Testing seven moments of three qubits

X, Y, Z are Pauli matrices. Does any state have these means?
  (a) ⟨X₃⟩ = 0, ⟨Z₂⟩ = −0.2, ⟨X₂Z₃⟩ = 0.8, ⟨Y₂Y₃⟩ = −0.8, ⟨Z₂X₃⟩ = −0.8, ⟨Y₁X₂Y₃⟩ = 0.4, ⟨Y₁Y₂Z₃⟩ = 0.4
  (b) ⟨X₃⟩ = 0.2, ⟨Z₂⟩ = −0.2, ⟨X₂Z₃⟩ = 0.9, ⟨Y₂Y₃⟩ = 0, ⟨Z₂X₃⟩ = 0.3, ⟨Y₁X₂Y₃⟩ = 0.6, ⟨Y₁Y₂Z₃⟩ = 0.1
  (c) ⟨X₃⟩ = −0.4, ⟨Z₂⟩ = 0.8, ⟨X₂Z₃⟩ = 0.1, ⟨Y₂Y₃⟩ = −0.5, ⟨Z₂X₃⟩ = −0.4, ⟨Y₁X₂Y₃⟩ = −0.1, ⟨Y₁Y₂Z₃⟩ = −0.3
  (d) ⟨X₃⟩ = 0.2, ⟨Z₂⟩ = 0.2, ⟨X₂Z₃⟩ = −0.5, ⟨Y₂Y₃⟩ = 0.2, ⟨Z₂X₃⟩ = −0.4, ⟨Y₁X₂Y₃⟩ = −0.5, ⟨Y₁Y₂Z₃⟩ = −0.9

(a) For A = x₁ + x₂·iY₁Z₂ + x₃·X₂Z₃ + x₄·iX₂Y₃ + x₅·Y₂Y₃ with real x, every state has ⟨A†A⟩ = xᵀMx ≥ 0. Here Mᵢⱼ is the real part of ⟨Oᵢ†Oⱼ⟩, for the operators O in A:
  M₁₁ = 1; M₁₂ = 0; M₁₃ = ⟨X₂Z₃⟩; M₁₄ = 0; M₁₅ = ⟨Y₂Y₃⟩
  M₂₂ = 1; M₂₃ = ⟨Y₁Y₂Z₃⟩; M₂₄ = 0; M₂₅ = −⟨Y₁X₂Y₃⟩
  M₃₃ = 1; M₃₄ = ⟨X₃⟩; M₃₅ = ⟨Z₂X₃⟩
  M₄₄ = 1; M₄₅ = ⟨Z₂⟩
  M₅₅ = 1
With the given numbers, M = [[1, 0, 0.8, 0, −0.8], [0, 1, 0.4, 0, −0.4], [0.8, 0.4, 1, 0, −0.8], [0, 0, 0, 1, −0.2], [−0.8, −0.4, −0.8, −0.2, 1]]. No principal 2 × 2 minor is negative. Completing squares,
  5xᵀMx = (1/5)(5x₄ − x₅)² + (1/5)(5x₁ + 4x₃ − 4x₅)² + (1/10)(−5x₂ − 2x₃ + 4x₅)² + (1/10)(5x₂ + 2x₃)² + x₃².

No square has a negative coefficient, which proves nothing by itself. But the means are those of |↑↑↑⟩ − |↑↑↓⟩ + 2|↑↓↑⟩ + |↑↓↓⟩ + |↓↑↑⟩ − |↓↑↓⟩ + |↓↓↑⟩ (with Z = 1 on ↑), of squared norm 10.

(b) With the given numbers, M = [[1, 0, 0.9, 0, 0], [0, 1, 0.1, 0, −0.6], [0.9, 0.1, 1, 0.2, 0.3], [0, 0, 0.2, 1, −0.2], [0, −0.6, 0.3, −0.2, 1]]. Completing squares,
  10xᵀMx = (1/10)(10x₁ + 9x₃)² + (2/5)(x₃ + 5x₄ − x₅)² + (1/10)(10x₂ + x₃ − 6x₅)² + (2/3)(2x₃ + 3x₅)² − (19/15)x₃².

The squared forms are independent, so a negative coefficient makes xᵀMx negative for some x, and no state has these means. For example, A = 2 + iY₁Z₂ − 2X₂Z₃ + iX₂Y₃ + Y₂Y₃ demands 11 − 8⟨X₂Z₃⟩ + 4⟨Y₂Y₃⟩ − 4⟨Y₁Y₂Z₃⟩ − 2⟨Y₁X₂Y₃⟩ − 4⟨X₃⟩ − 4⟨Z₂X₃⟩ + 2⟨Z₂⟩ ≥ 0, but 11 − 8·0.9 − 4·0.1 − 2·0.6 − 4·0.2 − 4·0.3 + 2·(−0.2) = −0.2.

(c) With the given numbers, M = [[1, 0, 0.1, 0, −0.5], [0, 1, −0.3, 0, 0.1], [0.1, −0.3, 1, −0.4, −0.4], [0, 0, −0.4, 1, 0.8], [−0.5, 0.1, −0.4, 0.8, 1]]. Completing squares,
  10xᵀMx = (2/5)(−2x₃ + 5x₄ + 4x₅)² + (1/10)(10x₁ + x₃ − 5x₅)² + (1/10)(10x₂ − 3x₃ + x₅)² + (37/5)x₃² + x₅².

The means pass, and are those of |↑↑↑⟩ + |↑↓↓⟩ − |↓↑↑⟩ + 4|↓↑↓⟩ − |↓↓↑⟩, of squared norm 20.

(d) With the given numbers, M = [[1, 0, −0.5, 0, 0.2], [0, 1, −0.9, 0, 0.5], [−0.5, −0.9, 1, 0.2, −0.4], [0, 0, 0.2, 1, 0.2], [0.2, 0.5, −0.4, 0.2, 1]]. Completing squares,
  10xᵀMx = (2/5)(x₃ + 5x₄ + x₅)² + (1/10)(10x₁ − 5x₃ + 2x₅)² + (1/10)(10x₂ − 9x₃ + 5x₅)² + (1/670)(11x₃ + 67x₅)² − (791/670)x₃².

No state has these means: A = 1 + 2iY₁Z₂ + 2X₂Z₃ demands 9 + 4⟨X₂Z₃⟩ + 8⟨Y₁Y₂Z₃⟩ ≥ 0, but 9 + 4·(−0.5) + 8·(−0.9) = −0.2.